Casimir bounds for V₆Cr₃ as a triangle of triangles

Sites 1, 2, 4, 5, 7, 8 are V⁴⁺ (s = 1/2); sites 3, 6, 9 are Cr³⁺ (s = 3/2). H = Σ J Sᵢ·Sⱼ over 12 bonds (model values, cm⁻¹):
J = 120 on 1–2, 4–5, 7–8
J = 30 on 1–3, 1–9, 3–4, 4–6, 6–7, 7–9
J = 20 on 2–3, 5–6, 8–9
Bound E₀, the lowest of its 4096 energies, by splitting H into solvable pieces.

Bounds are rounded outwards (lower ones down, upper ones up). Gaps, the slack and its shares come from the printed numbers.

If H is a sum of pieces, E₀ is at least the sum of their lowest eigenvalues. S(A) sums the spins on the sites A, so S(A)² = Σ s(s+1) + 2Σ Sᵢ·Sⱼ. Two such spins of sizes a and b, coupled to c (written a ⊗ b → c), have S(A)·S(B) = [c(c+1) − a(a+1) − b(b+1)]/2. Images are under the 3 symmetries generated by (1 4 7)(2 5 8)(3 6 9).

Minimizing each bond, E₀ ≥ −3×120×(1/2)×(1/2 + 1) − 6×30×(1/2)×(3/2 + 1) − 3×20×(1/2)×(3/2 + 1) = −570. That would need S₁·S(2,3,9) = −0.75 − 2×1.25 = −3.25, below its minimum −2.25.

A star is a site with some of its neighbours. A linear program shares the couplings among stars:
  30 S₁·S(2,3,9) ≥ −30×(1/2)×(7/2 + 1) = −67.5; likewise S₄·S(3,5,6) and S₇·S(6,8,9)
  20 S₂·S(1,3) ≥ −20×(1/2)×(2 + 1) = −30; likewise S₅·S(4,6) and S₈·S(7,9)
  70 S₁·S₂ ≥ −70×(1/2)×(1/2 + 1) = −52.5; likewise S₄·S₅ and S₇·S₈
Pairs in several pieces get their full J: 70 + 30 + 20 = 120 on 1–2 (and pairs equivalent by symmetry). So E₀ ≥ −3×67.5 − 3×30 − 3×52.5 = −450. Triangles such as S(1,2,3)² gain nothing.

S(A)², S(B)² and S(A)·S(B) commute, so mixed pieces are solvable too, bonded or not:
  10 S₁·S(2,3,9) ≥ −10×(1/2)×(7/2 + 1) = −22.5; likewise S₄·S(3,5,6) and S₇·S(6,8,9)
  20 S₁·S(2,9) ≥ −20×(1/2)×(2 + 1) = −30; likewise S₄·S(3,5) and S₇·S(6,8)
  20 S₃·S(1,2) + 25 S(1,2)² is least at 3/2 ⊗ 1 → 1/2: 20×(−2.5) + 25×2 = 0 [3 images]
  40 S₁·S₂ ≥ −40×(1/2)×(1/2 + 1) = −30; likewise S₄·S₅ and S₇·S₈
Pairs in several pieces get their full J: 50 + 40 + 20 + 10 = 120 on 1–2; 20 + 10 = 30 on 1–3, 1–9 (and pairs equivalent by symmetry). Subtract the squares' s(s+1) terms, 150×0.75 = 112.5. So E₀ ≥ −3×22.5 − 3×30 − 3×30 − 112.5 = −360.

Any state's mean energy bounds E₀ from above. A collinear state with 2, 3, 5, 6, 8, 9 down frustrates 2–3, 5–6, 8–9 and gives −3×30 − 6×22.5 + 3×15 = −180. In a coupled state Sᵢ acts as gᵢS(A) (projection theorem), with g = 1 at first. Joining A to B adds the energy K times the product S(A)·S(B), where K = Σ J gᵢgⱼ over the bonds between them:
  S₇ with S₈, 1/2 ⊗ 1/2 → 0: product (0 − 0.75 − 0.75)/2 = −0.75, K = 120, energy −90.
  S₆ with S₉, 3/2 ⊗ 3/2 → 0: product (0 − 3.75 − 3.75)/2 = −3.75, K = 0, energy 0.
  S₄ with S₅, 1/2 ⊗ 1/2 → 0: product (0 − 0.75 − 0.75)/2 = −0.75, K = 120, energy −90.
  S₁ with S₂, 1/2 ⊗ 1/2 → 0: product (0 − 0.75 − 0.75)/2 = −0.75, K = 120, energy −90.
So E₀ ≤ −3×90 = −270, with S = 3/2 carried by S₃.

method | certified E₀ | relative gap to −302.82
12 bonds | ≥ −570.00 | 88%
+ 27 stars | ≥ −450.00 | 49%
+ 3 triangles | ≥ −450.00 | 49%
12 pieces as above | ≥ −360.00 | 19%
SDP, ⟨O†O⟩ ≥ 0 for O linear in the spins (12 moments, <0.1 s) | ≥ −471.56 | 56%
SDP, O quadratic (167 moments, 0.2 s) | ≥ −303.41 | 0.19%
collinear | ≤ −180.00 | 41%
coupled | ≤ −270.00 | 11%
diagonalization (blocks ≤ 168, <0.1 s) | −302.83 to −302.82 | 0

Uncertified ⟨Sᵢ·Sⱼ⟩, averaged over images, in the ground state (coupled state in brackets): −0.66 (−0.75) on 1–2, −0.47 (0.00) on 1–3, −0.54 (0.00) on 1–9, 0.44 (0.00) on 2–3. The last split's slack, −302.82 + 360 = 57.18, divides among its pieces by how far their means in that state (from unrounded correlations) exceed their minima:
piece | mean | minimum | share with images
20 S₁·S(2,9) | −24.1 | −30 | 31%
10 S₁·S(2,3,9) | −16.7 | −22.5 | 30%
20 S₃·S(1,2) + 25 S(1,2)² | 3.9 | 0 | 20%
40 S₁·S₂ | −26.5 | −30 | 18%
Rounding makes the shares total 99%.

Diagonalization finds S = 9/2 for the ground state, not the coupled state's 3/2. It puts other total spins, led by 7/2, above −299.84, so at least 2.98 cm⁻¹ higher.